Raising a lower bound with dressed operators: 4 electrons in 5 orbitals of [H₃C···H···CH₂CH₃]⁺ with H1 1.31 Å from C2 and 1.32 Å from C6

The reacting complex [H₃C···H···CH₂CH₃]⁺, with H1 1.31 Å from C2 and 1.32 Å from C6, in a straight line. Bond lengths in Å: C2–H5 1.08. We keep 4 electrons in 5 localized RHF/6-31G orbitals, and freeze the other 22. Filled in the mean field: 1 = σ(C2–H5), 2 = σ(C2–H1–C6). Empty: 3 = σ*(H1–C6), 4 = σ*(H1–C2), 5 = σ*(C2–H5).

Let a_p and b_p remove an up and a down electron from orbital p, and E_pq = a_p†a_q + b_p†b_q. Then H = Σ h_pq E_pq + ½ Σ (pq|rs) (E_pq E_rs − δ_qr E_ps) is defined by these rounded integrals, with h_pq = h_qp and (pq|rs) = (qp|rs) = (rs|pq). Any others are set to zero. That can drop small repulsion integrals, apart from their mean field, which we add to h. With that and the rounding, this H is only a model of the active space. Energies are in millihartree.
h11 = −2280, h22 = −2117, h33 = −1154, h44 = −1625, h55 = −1358, h12 = −99, h13 = 11, h14 = 65, h15 = −123, h23 = −196, h24 = 89, h25 = −36, h34 = 226, h35 = −28, h45 = 51
(11|11) = 697, (11|22) = 334, (11|33) = 226, (11|44) = 469, (11|55) = 638, (22|22) = 577, (22|33) = 482, (22|44) = 518, (22|55) = 320, (33|33) = 619, (33|44) = 359, (33|55) = 217, (44|44) = 621, (44|55) = 449, (55|55) = 639
(12|12) = 12, (14|14) = 32, (15|15) = 157, (23|23) = 111, (24|24) = 127, (25|25) = 9, (34|34) = 28, (45|45) = 25
(11|12) = 9, (11|13) = −24, (11|14) = −8, (11|23) = 60, (11|24) = −92, (11|25) = 24, (11|34) = −9, (22|12) = 19, (22|13) = 12, (22|14) = −29, (22|15) = 62, (22|23) = 76, (22|24) = 77, (22|34) = 57, (22|45) = −17, (33|13) = 19, (33|14) = −18, (33|15) = 28, (33|23) = −64, (33|24) = 100, (33|34) = 32, (33|45) = −12, (44|12) = 19, (44|14) = −19, (44|15) = 113, (44|23) = 105, (44|24) = −40, (44|34) = 29, (55|13) = −22, (55|15) = −31, (55|23) = 56, (55|24) = −87, (55|25) = 21, (55|34) = −8
(12|14) = −17, (12|15) = 12, (12|23) = 10, (12|45) = −13, (13|24) = 8, (14|15) = −8, (14|25) = −12, (14|45) = 25, (15|23) = 17, (15|24) = −34, (15|35) = −10, (23|34) = 31, (24|34) = 44, (25|45) = −13

E₀ is the lowest energy of this finite-basis H for 4 electrons with total spin 0. ⟨H⟩ is linear in the moments γ_pq = ⟨E_pq⟩ and Γ(pq|rs) = ⟨E_pq E_rs⟩ − δ_qr γ_ps, the spin-free one- and two-electron reduced density matrices (RDMs). As H is real, we can take the state to be real, with γ_pq = γ_qp and Γ(pq|rs) = Γ(rs|pq) = Γ(qp|sr). Minimizing ⟨H⟩ over all values of the moments that meet a chosen set of necessary conditions is a semidefinite program, and gives a lower bound (the variational 2-RDM method, or bootstrap).

Our operators are the excitations E_pq, the triplet excitations M_pq = √6 b_p†a_q, the singlet pairs S_pq = b_q a_p + b_p a_q, the triplet pairs T_pq = √6 a_q a_p, the hole pairs S† and T†, and c_p = √2 a_p and c†. The square roots only clear fractions. Averaging a state over all directions of its spin leaves γ and Γ unchanged, so we always do so, for trial states too. Then γ and Γ determine the averages of our operators' products. Normal ordering gives
⟨E_pq†E_rs⟩ = δ_pr γ_qs + Γ(qp|rs)
⟨M_pq†M_rs⟩ = 3δ_pr γ_qs − Γ(qp|rs) − 2Γ(qs|rp)

The N-representability conditions that we impose are:
- Sum rules, two for the number of electrons and one for the total spin: Σ γ_pp = 4, Σ_r Γ(pq|rr) = 3γ_pq and Σ_r Γ(pr|rq) = 0.
- Box bounds: 0 ≤ γ_pp ≤ 2, 0 ≤ Γ(pp|qq) ≤ 4, and any other γ is within ±1 and Γ within ±2.
- ⟨A†A⟩ ≥ 0 for each single operator A above.
- The square O†O has ⟨O†O⟩ ≥ 0 for every real combination O of the operators in a chosen basis, so that their moment matrix ⟨A†B⟩ is positive semidefinite. It has a block for each type of operator, and the constant 1 counts as type E. Complete blocks give the P (S, T), Q (S†, T†) and G (E, M) conditions.

This H is small enough to diagonalize, so we do that first. To make a trial state, we take the main kets of the exact lowest state, and optimize and round their amplitudes. This trial state, which we don't normalize, gives an upper bound. In its kets, pq creates the singlet pair a_p†b_q† + a_q†b_p†, and pp creates a_p†b_p†.
ψ = 500|11 22⟩ − 45|11 44⟩ − 44|22 55⟩ − 40|11 33⟩ + 16|11 34⟩ + 10|15 24⟩ − 9|22 44⟩ − 5|11 24⟩ − 5|13 24⟩ + 5|14 25⟩ − 5|15 23⟩ − 4|11 23⟩ + 4|33 55⟩ + 4|44 55⟩ − 3|12 33⟩ − 3|12 44⟩ − 2|14 23⟩ − 2|15 33⟩ + 2|15 44⟩ + 2|22 34⟩ + 2|22 45⟩ − 2|34 55⟩
Its energy is U ≈ −6245.744, and its correlation energy, counted from its first ket, is 38. The orbitals hold 1.98, 1.97, 0.02, 0.02 and 0.02 electrons, each rounded separately. By the gap we mean U minus the lower bound, and by a gain or loss a rise or fall of the lower bound. We also solve with complete blocks beforehand, and use that bound and E₀ to judge our progress and decide when to stop.

We start with these operators in the basis:
Complete blocks: S, S†, T, T†
The bound is then −6278.4.

The solver's cost grows with the size of the moment matrix, so here we add dressed operators: fixed combinations of up to 7 terms, each of which takes only one row. To find candidates, we take the matrix that each block would have if it were complete, as 1 − θ times its value at the minimizer plus θ times its value in ψ. We search it for small submatrices with a negative eigenvalue, and round the lowest eigenvectors of the most promising. There are three ways to use each: imposing only its own square, adding it to the basis as one operator, so that it can mix with the others in its block, and adding each of its terms separately. Each way includes the one before. At each step we try each candidate as one operator, and keep the one that gains most. Afterwards we compare the three ways for the winner and a random sample of the others. Choices are made before rounding, and ties or very near ties are broken arbitrarily. Gains, losses and computed bounds follow from the rounded gaps, so a very small gain or loss shows as zero. Moments, matrix entries, weights and other diagnostics are each rounded from unrounded values, so they can disagree in the last digits, or show as zero when small. Numbers are computed in floating point unless they are called proved. Proved bounds are rounded outwards, and the windows between them come from the printed numbers, as do percentages. By the minimizer we mean the optimal moments, taken near their analytic centre if they aren't unique.

The dual solution is a certificate: it writes ⟨H⟩ as the bound plus nonnegative terms, such as weighted squares. A term's slack is its value in ψ, so the slacks add up to the gap and show where the bound, or ψ, falls short. In a tight certificate, an operator's square can therefore have a large weight only if the operator nearly annihilates ψ. A certificate's split into squares isn't unique, so squares that we quote in different places can come from different splits. If a square averages to −v at the minimizer, forcing it up to zero should raise the bound by about kv²/2, where k is its stiffness. A new operator often gains more than that, since it allows other squares too. One extra solve gives the stiffness of every square: 1/k = gᵀ(∇²Φ)⁻¹g, where g is the gradient of that average with respect to the independent moments, and Φ = −μ Σ log det is the interior-point solver's barrier, summed over the blocks and scalar inequalities, at the central path's point with μ = gap/200.

Step 1. The gap is 32.7. We try 11 candidates, and show 4.
Terms with most slack, taking at most one from each block: the square of T45 − 0.75 T35 + 0.33 T34 + 0.19 T12 + … with weight 58 has 10; the square of S12† + 0.49 S11† − 0.33 S14† + 0.21 S22† + … with weight 101 has 3.9.
The off-diagonal moments that lower the minimizer's energy most, relative to ψ, are Γ(15|24) = 0.47 (0.06 in ψ; coefficient −68 in ⟨H⟩, counting every term with this moment), Γ(15|15) = −0.29 (−0.17 in ψ; coefficient 157 in ⟨H⟩), Γ(15|23) = −0.33 (−0.04 in ψ; coefficient 34 in ⟨H⟩) and Γ(24|24) = −0.23 (−0.18 in ψ; coefficient 127 in ⟨H⟩).
The minimizer has Γ(15|24) = 0.47 (0.06 in ψ; coefficient −68 in ⟨H⟩), Γ(15|23) = −0.33 (−0.04 in ψ; coefficient 34 in ⟨H⟩), γ22 = 1.95, γ55 = 0.04, Γ(15|51) = 0.00, Γ(23|32) = 0.00, Γ(23|42) = 0.00 and Γ(24|42) = 0.00. For O = E15 + 0.2 E32 − 0.2 E42,
⟨O†O⟩ = [γ55 + Γ(15|51)] + 0.04[γ22 + Γ(23|32)] + 0.04[γ22 + Γ(24|42)] + 0.4Γ(15|23) − 0.4Γ(15|24) − 0.08Γ(23|42) = 0.040 + 0.078 + 0.078 − 0.132 − 0.188 + 0.000 = −0.124, against 0.14 in ψ.
θ | O | ⟨O†O⟩ | in ψ | k | kv²/2 | gain from its square | as one operator | as separate terms
0.7 | E15 − 0.8 E24 + 0.6 E23 − 0.2 E42 + 0.2 E51 + 0.1 E32 | −0.47 | 0.026 | 280 | 31 | 19.5 | 19.5 | 23.1
0 | E15 + 0.2 E32 − 0.2 E42 | −0.12 | 0.14 | 920 | 6.6 | 6.3 | 6.3 | 10.6
0 | M12 + M21 + 0.9 M11 | −0.10 | 0.12 | 55 | 0.3 | 0.6 | 0.6 | 0.6
0.7 | M23 − 0.8 M22 + 0.5 M24 − 0.06 M32 | −0.032 | 0.0035 | 640 | 0.3 | 0.9 | 0.9 | 0.9
We keep E15 − 0.8 E24 + 0.6 E23 − 0.2 E42 + 0.2 E51 + 0.1 E32. To see why E23 and E32 go together, note that E23|11 33⟩ = E32|11 22⟩. These kets have amplitudes −40 and 500 in ψ, so they cancel in E23 + 0.08 E32. Its square averages to 0.0032 in ψ, against 0.016 for E23 alone.

Step 2. The gap is 13.21. We try 12 candidates, and show 5.
Terms with most slack: the square of T34 − 0.89 T25 + 0.86 T15 − 0.78 T13 + … with weight 19 has 1.8; the square of E15 − 0.8 E24 + 0.6 E23 − 0.2 E42 + … with weight 62 has 1.6; the square of S14 + 0.44 S13 + 0.34 S45 + 0.29 S23 + … with weight 110 has 1.3.
The minimizer has Γ(13|24) = −0.19 (−0.03 in ψ; coefficient 16 in ⟨H⟩) and Γ(15|42) = −0.028 (−0.012 in ψ; coefficient −68 in ⟨H⟩). For A = E24, B = E15, C = E31 and D = E42,
⟨A†A⟩ = γ44 + Γ(24|42) = 0.026
⟨A†B⟩ = Γ(15|42) = −0.028, ⟨B†B⟩ = γ55 + Γ(15|51) = 0.02
⟨A†C⟩ = Γ(13|24) = −0.19, ⟨B†C⟩ = Γ(13|15) = −0.01, ⟨C†C⟩ = γ11 + Γ(13|31) = 1.96
⟨A†D⟩ = Γ(24|24) = −0.22, ⟨B†D⟩ = Γ(15|24) = 0.07, ⟨C†D⟩ = Γ(13|42) = 0.00, ⟨D†D⟩ = γ22 + Γ(24|42) = 1.95
So O = A + 0.5B + 0.1C + 0.1D has ⟨O†O⟩ = −0.034, against 0.017 in ψ.
θ | O | ⟨O†O⟩ | in ψ | k | kv²/2 | gain from its square | as one operator | as separate terms
0 | E24 + 0.5 E15 + 0.1 E31 + 0.1 E42 | −0.034 | 0.017 | 2700 | 1.6 | 1.22 | 1.22 | 3.01
0.7 | E14 − 0.9 E23 − 0.1 E32 − 0.04 E51 | −0.035 | 0.0043 | 2400 | 1.5 | 1.39 | 1.39 | 1.72
0 | M44 + M55 − 0.8 M22 − 0.7 M11 − 0.4 M34 | −0.12 | 0.017 | 110 | 0.79 | 0.93 | 0.93 | 1.41
0 | M44 + M55 | −0.031 | 0.011 | 1200 | 0.58 | 0.85 | 0.85 | 0.94
0 | M22 − M55 | −0.034 | 0.010 | 640 | 0.37 | 0.68 | 0.68 | 0.70
We keep E14 − 0.9 E23 − 0.1 E32 − 0.04 E51. Since E23 takes an electron from the nearly empty σ*(H1–C6), it nearly annihilates ψ, and its square averages to only 0.016 there.

Step 3. The gap is 11.82. We try 10 candidates, and show 4.
Off the diagonal, the energy is lowered most by Γ(24|24) = −0.22 (−0.18 in ψ; coefficient 127 in ⟨H⟩), Γ(15|15) = −0.200 (−0.174 in ψ; coefficient 157 in ⟨H⟩), Γ(15|24) = 0.11 (0.06 in ψ; coefficient −68 in ⟨H⟩) and Γ(15|44) = −0.016 (−0.002 in ψ; coefficient 226 in ⟨H⟩).
The minimizer has Γ(15|32) = 0.027 (0.008 in ψ; coefficient 34 in ⟨H⟩), γ11 = 1.97, γ33 = 0.025, γ55 = 0.020, Γ(15|15) = −0.200, Γ(15|23) = −0.10, Γ(15|51) = 0.000 and Γ(23|32) = −0.002. For O = E15 − 0.6 E23 + 0.1 E51,
⟨O†O⟩ = [γ55 + Γ(15|51)] + 0.36[γ33 + Γ(23|32)] + 0.01[γ11 + Γ(15|51)] − 1.2Γ(15|32) + 0.2Γ(15|15) − 0.12Γ(15|23) = 0.0200 + 0.0083 + 0.0197 − 0.0324 − 0.0400 + 0.0120 = −0.0124, against 0.0033 in ψ.
θ | O | ⟨O†O⟩ | in ψ | k | kv²/2 | gain from its square | as one operator | as separate terms
0 | E15 − 0.5 E43 − 0.4 E23 + 0.3 E34 + 0.1 E51 − 0.05 E42 | −0.029 | 0.0043 | 2500 | 1.1 | 1.14 | 1.35 | 2.87
0.7 | E15 − 0.3 E23 + 0.2 E24 + 0.07 E51 | −0.012 | 0.0006 | 12000 | 0.86 | 0.95 | 2.42 | 2.72
0 | E15 − 0.6 E23 + 0.1 E51 | −0.012 | 0.0033 | 4800 | 0.35 | 0.61 | 1.17 | 2.12
0 | M22 − 0.9 M44 − 0.9 M55 + 0.6 M11 − 0.5 M13 + 0.4 M34 | −0.10 | 0.018 | 87 | 0.44 | 0.43 | 0.43 | 0.71
We keep E15 − 0.3 E23 + 0.2 E24 + 0.07 E51. Note that E15|22 55⟩ = E51|11 22⟩. These kets have amplitudes −44 and 500 in ψ, so they cancel in E15 + 0.088 E51. Its square averages to 0.0027 in ψ, against 0.018 for E15 alone.

Step 4. The gap is 9.40. We try 10 candidates, and show 4.
Terms with most slack: the square of S14 + 0.94 S45 + 0.51 S15 − 0.39 S25 + … with weight 69 has 1.3; the square of S12† − 0.82 S14† + 0.19 S22† + 0.19 S23† + … with weight 57 has 0.9.
The minimizer has Γ(13|24) = −0.147 (−0.03 in ψ; coefficient 16 in ⟨H⟩), Γ(24|24) = −0.221 (−0.18 in ψ; coefficient 127 in ⟨H⟩), γ22 = 1.96, γ33 = 0.022, γ44 = 0.028, Γ(13|31) = −0.011, Γ(13|42) = 0.004 and Γ(24|42) = 0.000. For O = E13 + 0.9 E24 + 0.2 E42,
⟨O†O⟩ = [γ33 + Γ(13|31)] + 0.81[γ44 + Γ(24|42)] + 0.04[γ22 + Γ(24|42)] + 1.8Γ(13|42) + 0.4Γ(13|24) + 0.36Γ(24|24) = 0.011 + 0.023 + 0.078 + 0.007 − 0.059 − 0.080 = −0.020, against 0.026 in ψ.
θ | O | ⟨O†O⟩ | in ψ | k | kv²/2 | gain from its square | as one operator | as separate terms
0 | E13 + 0.9 E24 + 0.2 E42 | −0.020 | 0.026 | 500 | 0.10 | 0.12 | 0.37 | 0.88
0.7 | E24 + 0.9 E13 + 0.13 E42 − 0.04 E32 + 0.03 E31 | −0.025 | 0.0045 | 750 | 0.23 | 0.31 | 0.67 | 1.11
0.7 | M15 − 0.9 M24 + 0.1 M42 − 0.1 M51 − 0.03 M32 | −0.083 | 0.0009 | 250 | 0.86 | 0.75 | 0.75 | 0.84
0 | M22 − 0.3 M23 − 0.3 M24 − 0.2 M21 | −0.017 | 0.0065 | 2600 | 0.38 | 0.63 | 0.63 | 0.67
We keep M15 − 0.9 M24 + 0.1 M42 − 0.1 M51 − 0.03 M32. Note that M15|22 55⟩ = −M51|11 22⟩. These kets have amplitudes −44 and 500 in ψ, so they cancel in M15 − 0.088 M51. Its square averages to 0.00073 in ψ, against 0.047 for M15 alone.

Step 5. The gap is 8.65. We try 11 candidates, and show 5.
Slack in each block or other part of the certificate, leaving out any that rounds to zero: single operators 0.3, E 0.9, S 3.3, S† 1.9, T 2.3.
Off the diagonal, the energy is lowered most by Γ(24|24) = −0.22 (−0.18 in ψ; coefficient 127 in ⟨H⟩), Γ(15|22) = −0.04 (0.00 in ψ; coefficient 124 in ⟨H⟩), Γ(15|44) = −0.017 (−0.002 in ψ; coefficient 226 in ⟨H⟩) and Γ(23|23) = −0.181 (−0.157 in ψ; coefficient 111 in ⟨H⟩).
The minimizer has γ22 = 1.954 (1.965 in ψ) and Γ(22|55) = 0.019 (0.032 in ψ). For A = M22 and B = M55,
⟨A†A⟩ = 3γ22 − 3Γ(22|22) = 0
⟨A†B⟩ = −Γ(22|55) − 2Γ(25|52) = 0.015, ⟨B†B⟩ = 3γ55 − 3Γ(55|55) = 0.002
So O = A − 0.9B has ⟨O†O⟩ = −0.025, against 0.0088 in ψ.
θ | O | ⟨O†O⟩ | in ψ | k | kv²/2 | gain from its square | as one operator | as separate terms
0.7 | E13 + E24 − 0.7 E15 + 0.15 E42 − 0.1 E51 − 0.05 E32 | −0.031 | 0.0031 | 550 | 0.26 | 0.29 | 0.56 | 0.99
0 | M15 − M23 − 0.5 M14 + 0.1 M32 + 0.1 M41 − 0.1 M51 | −0.060 | 0.042 | 74 | 0.13 | 0.15 | 0.23 | 0.57
0.7 | M15 − M23 − 0.4 M14 − 0.2 M24 + 0.1 M32 − 0.1 M51 + 0.03 M41 | −0.063 | 0.0054 | 94 | 0.19 | 0.21 | 0.22 | 0.85
0 | M22 − 0.8 M23 − 0.5 M14 − 0.4 M24 + 0.1 M32 | −0.036 | 0.023 | 540 | 0.35 | 0.48 | 0.55 | 1.11
0 | M22 − 0.9 M55 | −0.025 | 0.0088 | 570 | 0.18 | 0.16 | 0.17 | 0.22
We keep E13 + E24 − 0.7 E15 + 0.15 E42 − 0.1 E51 − 0.05 E32. Note that E24|11 44⟩ = E42|11 22⟩. These kets have amplitudes −45 and 500 in ψ, so they cancel in E24 + 0.09 E42. Its square averages to 0.0048 in ψ, against 0.021 for E24 alone.

Step 6. The gap is 8.09. We try 12 candidates, and show 6.
The minimizer has Γ(12|41) = 0.040 (0.018 in ψ; coefficient −34 in ⟨H⟩) and Γ(24|24) = −0.22 (−0.18 in ψ; coefficient 127 in ⟨H⟩). For A = M24, B = M11, C = M23 and D = M42,
⟨A†A⟩ = 3γ44 − 2Γ(22|44) − Γ(24|42) = 0.081
⟨A†B⟩ = −Γ(11|24) − 2Γ(12|41) = −0.018, ⟨B†B⟩ = 3γ11 − 3Γ(11|11) = 0.009
⟨A†C⟩ = 3γ34 − 2Γ(22|34) − Γ(23|42) = −0.046, ⟨B†C⟩ = −Γ(11|23) − 2Γ(12|31) = −0.012, ⟨C†C⟩ = 3γ33 − 2Γ(22|33) − Γ(23|32) = 0.06
⟨A†D⟩ = −3Γ(24|24) = 0.66, ⟨B†D⟩ = −Γ(11|24) − 2Γ(12|41) = −0.02, ⟨C†D⟩ = −3Γ(23|24) = −0.17, ⟨D†D⟩ = 3γ22 − 2Γ(22|44) − Γ(24|42) = 5.86
So O = A + 0.8B + 0.5C − 0.1D has ⟨O†O⟩ = −0.036, against 0.0088 in ψ.
θ | O | ⟨O†O⟩ | in ψ | k | kv²/2 | gain from its square | as one operator | as separate terms
0 | E15 + 0.9 E23 + 0.6 E24 + 0.3 E21 + 0.1 E32 + 0.1 E51 + 0.04 E22 | −0.023 | 0.0085 | 1000 | 0.26 | 0.32 | 0.75 | 1.51
0.7 | E15 + 0.4 E23 + 0.4 E24 − 0.4 E43 + 0.3 E34 + 0.1 E51 + 0.05 E32 | −0.015 | 0.0020 | 2800 | 0.32 | 0.39 | 0.71 | 1.13
0 | M44 + 0.4 M43 | −0.0087 | 0.0041 | 4400 | 0.17 | 0.17 | 0.17 | 0.18
0 | M15 − 0.9 M23 − 0.3 M14 + 0.1 M32 − 0.1 M51 + 0.04 M41 | −0.048 | 0.011 | 92 | 0.11 | 0.11 | 0.19 | 0.39
0 | M24 + 0.8 M11 + 0.5 M23 − 0.1 M42 | −0.036 | 0.0088 | 600 | 0.39 | 0.46 | 0.53 | 0.65
0 | M15 − 0.7 M23 − 0.1 M51 + 0.06 M32 | −0.029 | 0.0029 | 190 | 0.08 | 0.09 | 0.20 | 0.36
We keep E15 + 0.9 E23 + 0.6 E24 + 0.3 E21 + 0.1 E32 + 0.1 E51 + 0.04 E22. Since E21 puts an electron into the nearly full σ(C2–H1–C6), it nearly annihilates ψ, and its square averages to only 0.035 there.

Step 7. The gap is 7.34. We try 10 candidates, and show 6.
The minimizer has Γ(12|35) = −0.022 (−0.005 in ψ; coefficient 0 in ⟨H⟩). For A = E12 and B = E53,
⟨A†A⟩ = γ22 + Γ(12|21) = 0.017
⟨A†B⟩ = Γ(12|35) = −0.0225, ⟨B†B⟩ = γ33 + Γ(35|53) = 0.016
So O = A + B has ⟨O†O⟩ = −0.012, against 0.024 in ψ.
θ | O | ⟨O†O⟩ | in ψ | k | kv²/2 | gain from its square | as one operator | as separate terms
0 | E12 − 0.7 E21 − 0.5 E35 + 0.5 E45 + 0.5 E53 − 0.5 E54 | −0.027 | 0.027 | 350 | 0.13 | 0.16 | 0.16 | 0.66
0 | E12 + E53 | −0.012 | 0.024 | 720 | 0.05 | 0.06 | 0.10 | 0.42
0.7 | E15 + 0.4 E34 − 0.4 E43 + 0.1 E51 − 0.04 E42 + 0.03 E32 | −0.013 | 0.0017 | 5300 | 0.45 | 0.34 | 0.44 | 1.06
0 | M15 − M23 − 0.7 M11 + 0.6 M44 + 0.1 M32 − 0.1 M51 | −0.085 | 0.012 | 54 | 0.20 | 0.21 | 0.29 | 0.75
0 | M44 − 0.7 M11 − 0.3 M34 | −0.029 | 0.0061 | 450 | 0.19 | 0.25 | 0.27 | 0.40
0.7 | M23 − 0.9 M15 + 0.5 M11 + 0.2 M24 + 0.1 M51 − 0.07 M32 | −0.058 | 0.0053 | 100 | 0.17 | 0.18 | 0.27 | 0.75
We keep E15 + 0.4 E34 − 0.4 E43 + 0.1 E51 − 0.04 E42 + 0.03 E32.

Step 8. The gap is 6.90. We try 12 candidates, and show 5.
The minimizer has Γ(44|44) = 0.024 (0.017 in ψ). For A = M44 and B = M43,
⟨A†A⟩ = 3γ44 − 3Γ(44|44) = 0
⟨A†B⟩ = 3γ34 − 3Γ(34|44) = −0.020, ⟨B†B⟩ = 3γ33 − 2Γ(33|44) − Γ(34|43) = 0.049
So O = A + 0.4B has ⟨O†O⟩ = −0.0082, against 0.0041 in ψ.
θ | O | ⟨O†O⟩ | in ψ | k | kv²/2 | gain from its square | as one operator | as separate terms
0.7 | E15 + 0.6 E43 − 0.5 E34 − 0.3 E33 + 0.3 E44 + 0.1 E51 − 0.02 E42 | −0.011 | 0.0014 | 5500 | 0.33 | 0.42 | 0.54 | 1.39
0.7 | E14 + 0.3 E13 − 0.1 E54 + 0.02 E41 | −0.0045 | 0.00034 | 8200 | 0.08 | 0.08 | 0.14 | 0.58
0 | M44 + 0.4 M43 | −0.0082 | 0.0041 | 4100 | 0.14 | 0.13 | 0.15 | 0.15
0 | M23 + 0.9 M11 − 0.9 M15 − 0.7 M44 − 0.1 M32 + 0.1 M51 | −0.076 | 0.017 | 47 | 0.14 | 0.12 | 0.23 | 0.67
0 | M11 − M44 | −0.028 | 0.015 | 270 | 0.11 | 0.10 | 0.21 | 0.22
We keep E15 + 0.6 E43 − 0.5 E34 − 0.3 E33 + 0.3 E44 + 0.1 E51 − 0.02 E42.

Step 9. The gap is 6.36. We try 12 candidates, and show 5.
Terms with most slack: the square of S14 + 0.59 S45 − 0.39 S25 + 0.39 S13 + … with weight 77 has 1.1; the square of S14† − 0.85 S12† + 0.64 S24† + 0.58 S22† + … with weight 43 has 1.0; the square of E15 − 0.34 E24 + 0.23 E23 + 0.2 E43 + … with weight 223 has 0.5.
The minimizer has Γ(22|24) = −0.027 (−0.019 in ψ; coefficient 154 in ⟨H⟩) and Γ(22|23) = −0.0183 (−0.0156 in ψ; coefficient 152 in ⟨H⟩). For A = M22, B = M23 and C = M24,
⟨A†A⟩ = 3γ22 − 3Γ(22|22) = 0
⟨A†B⟩ = 3γ23 − 3Γ(22|23) = 0.013, ⟨B†B⟩ = 3γ33 − 2Γ(22|33) − Γ(23|32) = 0.06
⟨A†C⟩ = 3γ24 − 3Γ(22|24) = 0.018, ⟨B†C⟩ = 3γ34 − 2Γ(22|34) − Γ(23|42) = −0.044, ⟨C†C⟩ = 3γ44 − 2Γ(22|44) − Γ(24|42) = 0.07
So O = A − 0.5B − 0.5C has ⟨O†O⟩ = −0.021, against 0.0087 in ψ.
θ | O | ⟨O†O⟩ | in ψ | k | kv²/2 | gain from its square | as one operator | as separate terms
0.7 | E14 − 0.2 E15 − 0.03 E51 + 0.02 E41 | −0.0029 | 0.00045 | 6500 | 0.03 | 0.04 | 0.17 | 0.46
0 | M44 + 0.4 M43 | −0.0082 | 0.0041 | 5100 | 0.17 | 0.20 | 0.22 | 0.22
0.7 | M15 − 0.9 M23 + 0.8 M22 − 0.3 M24 − 0.1 M51 + 0.06 M32 | −0.075 | 0.0046 | 87 | 0.24 | 0.18 | 0.21 | 1.12
0.7 | M15 + 0.7 M22 − 0.2 M23 − 0.1 M51 | −0.031 | 0.0047 | 270 | 0.13 | 0.07 | 0.14 | 0.60
0 | M22 − 0.5 M23 − 0.5 M24 | −0.021 | 0.0087 | 1300 | 0.29 | 0.40 | 0.47 | 0.66
We keep M22 − 0.5 M23 − 0.5 M24.

Step 10. The gap is 5.89. We try 11 candidates, and show 6.
The minimizer has Γ(44|44) = 0.024 (0.017 in ψ) and Γ(14|41) = −0.024 (−0.020 in ψ; coefficient 32 in ⟨H⟩). For A = M11, B = M44 and C = M22,
⟨A†A⟩ = 3γ11 − 3Γ(11|11) = 0.006
⟨A†B⟩ = −Γ(11|44) − 2Γ(14|41) = 0.015, ⟨B†B⟩ = 3γ44 − 3Γ(44|44) = 0
⟨A†C⟩ = −Γ(11|22) − 2Γ(12|21) = −0.009, ⟨B†C⟩ = −Γ(22|44) − 2Γ(24|42) = 0.000, ⟨C†C⟩ = 3γ22 − 3Γ(22|22) = 0.00
So O = A − B + 0.6C has ⟨O†O⟩ = −0.035, against 0.017 in ψ.
θ | O | ⟨O†O⟩ | in ψ | k | kv²/2 | gain from its square | as one operator | as separate terms
0.7 | E14 − 0.2 E15 − 0.1 E54 − 0.03 E51 + 0.02 E41 | −0.0049 | 0.00053 | 8500 | 0.10 | 0.16 | 0.26 | 0.72
0.7 | E14 − 0.1 E54 + 0.02 E41 | −0.0038 | 0.00042 | 9200 | 0.07 | 0.11 | 0.22 | 0.37
0 | M44 − 0.7 M11 − 0.3 M34 | −0.026 | 0.0061 | 520 | 0.18 | 0.25 | 0.53 | 0.57
0.7 | M15 − M23 − 0.3 M14 − 0.2 M24 − 0.1 M51 + 0.08 M32 + 0.03 M41 | −0.036 | 0.0025 | 95 | 0.06 | 0.08 | 0.12 | 0.85
0.7 | M44 − 0.6 M11 + 0.4 M43 | −0.023 | 0.0049 | 1200 | 0.32 | 0.42 | 0.63 | 0.69
0 | M11 − M44 + 0.6 M22 | −0.035 | 0.017 | 310 | 0.19 | 0.31 | 0.47 | 0.54
We keep M44 − 0.6 M11 + 0.4 M43.

Step 11. The gap is 5.26. We try 12 candidates, and show 5.
The minimizer has Γ(12|45) = 0.022 (0.011 in ψ; coefficient −26 in ⟨H⟩). For A = E12, B = E54, C = E45 and D = E21,
⟨A†A⟩ = γ22 + Γ(12|21) = 0.010
⟨A†B⟩ = Γ(12|45) = 0.022, ⟨B†B⟩ = γ44 + Γ(45|54) = 0.021
⟨A†C⟩ = Γ(12|54) = 0.000, ⟨B†C⟩ = Γ(45|45) = 0.007, ⟨C†C⟩ = γ55 + Γ(45|54) = 0.013
⟨A†D⟩ = Γ(12|12) = 0.007, ⟨B†D⟩ = Γ(12|54) = 0.000, ⟨C†D⟩ = Γ(12|45) = 0.022, ⟨D†D⟩ = γ11 + Γ(12|21) = 0.026
So O = A − 0.8B + 0.7C − 0.6D has ⟨O†O⟩ = −0.031, against 0.021 in ψ.
θ | O | ⟨O†O⟩ | in ψ | k | kv²/2 | gain from its square | as one operator | as separate terms
0 | E12 + 0.9 E45 − 0.8 E21 − 0.8 E54 − 0.5 E35 | −0.043 | 0.028 | 400 | 0.37 | 0.42 | 0.53 | 0.64
0 | E12 − 0.8 E54 + 0.7 E45 − 0.6 E21 | −0.031 | 0.021 | 790 | 0.38 | 0.39 | 0.52 | 0.61
0 | M15 − 0.9 M23 − 0.1 M51 + 0.07 M32 | −0.022 | 0.0045 | 110 | 0.03 | 0.04 | 0.12 | 0.42
0.7 | M15 − 0.6 M23 − 0.09 M51 + 0.05 M32 | −0.016 | 0.0014 | 240 | 0.03 | 0.04 | 0.10 | 0.42
0 | M15 − M23 + 0.1 M32 − 0.1 M51 + 0.04 M41 | −0.029 | 0.011 | 77 | 0.03 | 0.04 | 0.22 | 0.47
We keep E12 + 0.9 E45 − 0.8 E21 − 0.8 E54 − 0.5 E35.

Step 12. The gap is 4.73. We try 11 candidates, and show 5.
Slack by part: single operators 0.01, E 1.30, M 0.45, S 1.21, S† 0.93, T 0.83.
Terms with most slack: the square of E15 + 0.37 E23 + 0.23 E12 − 0.21 E24 + … with weight 149 has 0.5; the square of T15 + 0.54 T23 + 0.52 T24 − 0.24 T13 + … with weight 105 has 0.5.
The minimizer has Γ(13|24) = −0.09 (−0.03 in ψ; coefficient 16 in ⟨H⟩) and Γ(23|23) = −0.169 (−0.157 in ψ; coefficient 111 in ⟨H⟩). For A = M23, B = M14, C = M32 and D = M41,
⟨A†A⟩ = 3γ33 − 2Γ(22|33) − Γ(23|32) = 0.0482
⟨A†B⟩ = −2Γ(12|34) − Γ(14|32) = 0.0084, ⟨B†B⟩ = 3γ44 − 2Γ(11|44) − Γ(14|41) = 0.024
⟨A†C⟩ = −3Γ(23|23) = 0.507, ⟨B†C⟩ = −2Γ(13|24) − Γ(14|23) = 0.186, ⟨C†C⟩ = 3γ22 − 2Γ(22|33) − Γ(23|32) = 5.88
⟨A†D⟩ = −2Γ(13|24) − Γ(14|23) = 0.186, ⟨B†D⟩ = −3Γ(14|14) = 0.14, ⟨C†D⟩ = −2Γ(12|34) − Γ(14|32) = 0.01, ⟨D†D⟩ = 3γ11 − 2Γ(11|44) − Γ(14|41) = 5.89
So O = A + 0.5B − 0.1C − 0.04D has ⟨O†O⟩ = −0.010, against 0.013 in ψ.
θ | O | ⟨O†O⟩ | in ψ | k | kv²/2 | gain from its square | as one operator | as separate terms
0 | E24 + 0.3 E25 − 0.2 E15 + 0.1 E42 − 0.06 E51 + 0.04 E31 − 0.03 E32 | −0.0062 | 0.0026 | 12000 | 0.23 | 0.20 | 0.30 | 0.86
0.7 | E24 − 0.8 E23 + 0.12 E42 − 0.1 E32 − 0.05 E51 + 0.03 E31 | −0.0058 | 0.00081 | 6000 | 0.10 | 0.11 | 0.24 | 0.78
0 | M23 + 0.6 M14 − 0.1 M32 − 0.05 M41 + 0.03 M42 | −0.018 | 0.0082 | 600 | 0.10 | 0.11 | 0.20 | 0.40
0.7 | M23 + 0.6 M14 − 0.1 M32 + 0.04 M42 − 0.03 M41 + 0.01 M52 | −0.018 | 0.0027 | 720 | 0.12 | 0.13 | 0.17 | 0.42
0 | M23 + 0.5 M14 − 0.1 M32 − 0.04 M41 | −0.010 | 0.013 | 740 | 0.04 | 0.04 | 0.24 | 0.34
We keep E24 + 0.3 E25 − 0.2 E15 + 0.1 E42 − 0.06 E51 + 0.04 E31 − 0.03 E32.

Step 13. The gap is 4.43. We try 12 candidates, and show 5.
θ | O | ⟨O†O⟩ | in ψ | k | kv²/2 | gain from its square | as one operator | as separate terms
0 | E15 − 0.7 E14 + 0.7 E25 + 0.6 E13 − 0.4 E43 + 0.1 E51 | −0.012 | 0.0052 | 1100 | 0.08 | 0.08 | 0.18 | 0.61
0 | E23 + 0.4 E14 + 0.3 E24 + 0.1 E32 | −0.0034 | 0.0027 | 8000 | 0.05 | 0.07 | 0.21 | 0.54
0.7 | E23 − 0.2 E15 + 0.08 E32 − 0.02 E42 | −0.0035 | 0.00057 | 22000 | 0.13 | 0.17 | 0.26 | 0.54
0.7 | M23 + 0.4 M14 − 0.09 M32 + 0.03 M42 − 0.02 M41 | −0.015 | 0.0015 | 1300 | 0.15 | 0.19 | 0.25 | 0.47
0 | M23 − 0.8 M15 + 0.4 M14 − 0.1 M32 + 0.07 M51 − 0.05 M41 | −0.029 | 0.012 | 100 | 0.04 | 0.06 | 0.19 | 0.50
We keep E23 − 0.2 E15 + 0.08 E32 − 0.02 E42.

Step 14. The gap is 4.17. We try 11 candidates, and show 5.
θ | O | ⟨O†O⟩ | in ψ | k | kv²/2 | gain from its square | as one operator | as separate terms
0 | E15 + 0.7 E25 − 0.6 E14 + 0.5 E13 + 0.2 E44 + 0.1 E51 − 0.04 E41 | −0.011 | 0.0039 | 1800 | 0.11 | 0.10 | 0.20 | 0.51
0 | E15 + 0.6 E25 + 0.5 E13 + 0.2 E44 + 0.1 E51 | −0.0053 | 0.0030 | 2700 | 0.04 | 0.04 | 0.13 | 0.37
0.7 | E15 + 0.6 E25 − 0.3 E23 + 0.08 E51 − 0.02 E42 | −0.0035 | 0.00046 | 5900 | 0.04 | 0.03 | 0.09 | 0.30
0 | M55 + 0.9 M44 − 0.4 M34 | −0.012 | 0.0050 | 1500 | 0.11 | 0.08 | 0.08 | 0.10
0 | M23 + 0.9 M11 + 0.5 M24 + 0.3 M21 − 0.07 M32 | −0.021 | 0.011 | 370 | 0.08 | 0.08 | 0.17 | 0.38
We keep E15 + 0.7 E25 − 0.6 E14 + 0.5 E13 + 0.2 E44 + 0.1 E51 − 0.04 E41.

With 14 dressed operators, the bound is −6249.71 and the gap is 3.97. We stop here to keep the program small. The operators' squares alone would leave a gap of 6.59, and their separate terms (31 operators) would leave 3.02.
For comparison, a greedy search with up to 14 plain operators picks these, with the gap after each: E15, E24, E42 and E51 → 17.39; E32 → 9.72; E31 → 8.93; E23 → 8.40; E22 → 7.75; E21 → 7.30; E33 and E44 → 6.28; the constant → 5.64; E13 → 5.41; E41 → 5.26.

Completing every block, which gives all of P, Q and G, would leave a gap of 1.788. Adding the T1 and T2 conditions as well, ⟨O†O + OO†⟩ ≥ 0 for every cubic O, would leave 0.221.

The sum-of-squares certificate for the conditions that we chose, rounded to rational numbers and verified in exact arithmetic, proves E₀ ≥ −6249.72. These are some of its main squares:
weight | operator | slack
163 | S23 + 0.54 S34 + 0.35 S24 − 0.29 S33 + … | 0.05
134 | S33 + 0.55 S34 + 0.25 S24 + 0.19 S44 + … | 0.06
115 | S22† + 0.27 S24† + 0.1 S44† + 0.08 S33† + … | 0.29
105 | S11† − 0.37 S15† − 0.1 S24† + 0.09 S55† + … | 0.26
103 | S44 + 0.27 S34 + 0.15 S15 + 0.11 S55 + … | 0.12
86 | S55 − 0.59 S15 + 0.09 S11 − 0.08 S24 + … | 0.10
Note that S22†|11 44⟩ = S44†|11 22⟩. These kets have amplitudes −45 and 500 in ψ, so they cancel in S22† + 0.09 S44†. Its square averages to 0.034 in ψ, against 0.065 for S22† alone.

With the trial state, we have proved −6249.72 ≤ E₀ ≤ −6245.74, a window of 3.98, or 10% of ψ's correlation energy. Our earlier diagonalization gave E₀ ≈ −6245.96, so the lower bound is off by 3.76 and the upper by 0.22.